Frustrating spins 1 on a 7-site fragment of the face-centred cubic lattice

All 7 sites have spin s = 1. H = Σ J Sᵢ·Sⱼ over 13 bonds:
J = 1 on 1–3, 2–3, 3–4, 3–5, 4–7, 5–7
J = −1 on 1–2, 4–6, 5–6
J = x on 1–4, 2–5, 3–7, 4–5
As x rises from 0, bound the first point x* at which the ground state's total spin changes.

Bounds are rounded outwards (lower ones down, upper ones up), and the intercepts and slopes of the states' lines are rounded up. Percentages come from the printed bounds.

Write H = A + xB. For x ≤ 0, Lieb–Mattis applies to the sublattices {1,2,4,5,6} and {3,7}, of spins 5×1 = 5 and 2×1 = 2, so S = 3. Let E be the lowest energy with S = 3, and F that of the other 7 sectors. Certified diagonalization (<0.1 s) gives, at x = 0:
S | multiplets | energy ≥ | slope ⟨B⟩ ≤
0 | 36 | −8.135 | 0.162
1 | 91 | −8.977 | 1.151
2 | 105 | −9.792 | 2.388
3 | 84 | −10.585 | 3.761
4 | 49 | −8.808 | 3.334
5 | 21 | −6.206 | 2.947
6 | 6 | −2.114 | 3.525
The one sector left out has energy ≥ 2.999.

Split B into solvable pieces, with S(…) summing spins:
  0.5 S₄·S(1,5) ≥ −0.5×1×(2 + 1) = −1.5; likewise S₅·S(2,4)
  0.5 S₁·S₄ ≥ −0.5×1×(1 + 1) = −1; likewise S₂·S₅
  S₃·S₇ ≥ −1×(1 + 1) = −2
Pairs in several pieces get their full J: 2×0.5 = 1 on 1–4, 4–5 (and pairs equivalent by symmetry). So B ≥ −2×1.5 − 2×1 − 2 = −7. By Weyl, F ≥ −9.792 − 7x while E's state at x = 0 gives E ≤ −10.584 + 3.761x, so x* ≥ 0.792/10.761 ≥ 0.0735.

E and F are concave, so they lie above their chords and below their states' lines ⟨A⟩ + x⟨B⟩. The spin holds while one of E's lines is under F's chords, and has changed once one of F's lines is under E's chords. A coarse scan first finds the spin changed at x = 0.5, so start there.
x = 0.5: E ≥ −8.815 with line −10.383 + 3.139x, and F ≥ −8.84 (S = 2) with line −9.461 + 1.245x.
  −10.383 + 3.139x minus F's chord is −0.591 at 0 and 0.0265 at 0.5, so x* ≥ 0.5×0.591/0.6175 ≥ 0.478.
  −9.461 + 1.245x minus E's chord is 1.124 at 0 and −0.0235 at 0.5, so x* ≤ 0.5×1.124/1.1475 ≤ 0.490.
x = 0.485: E ≥ −8.8618 with line −10.4037 + 3.1795x, and F ≥ −8.8584 (S = 2) with line −9.4881 + 1.2987x.
  [0, 0.485] is safe: at worst, at 0.485, −8.861 < −8.859.
  −10.4037 + 3.1795x minus F's chord is −0.0032425 at 0.485 and 0.02605 at 0.5, so x* ≥ 0.485 + 0.015×0.0032425/0.0292925 ≥ 0.4866.
  −9.4881 + 1.2987x minus E's chord is 0.0035695 at 0.485 and −0.02375 at 0.5, so x* ≤ 0.485 + 0.015×0.0035695/0.0273195 ≤ 0.4870.

So 0.4866 ≤ x* ≤ 0.4870. The width is 0.082% of the lower end, and Weyl's bound reached 15% of that end. To first order in x, S = 2 would cross at (−9.792 + 10.585)/(3.761 − 2.388) ≈ 0.578. Classical spins start to cant near 0.423. Further diagonalization finds a ground state with S = 2 at x = 0.488 and 0.5; S = 1 at x = 1; S = 0 at x = 1.5 and 2; S = 1 at x = 3, 5 and 10.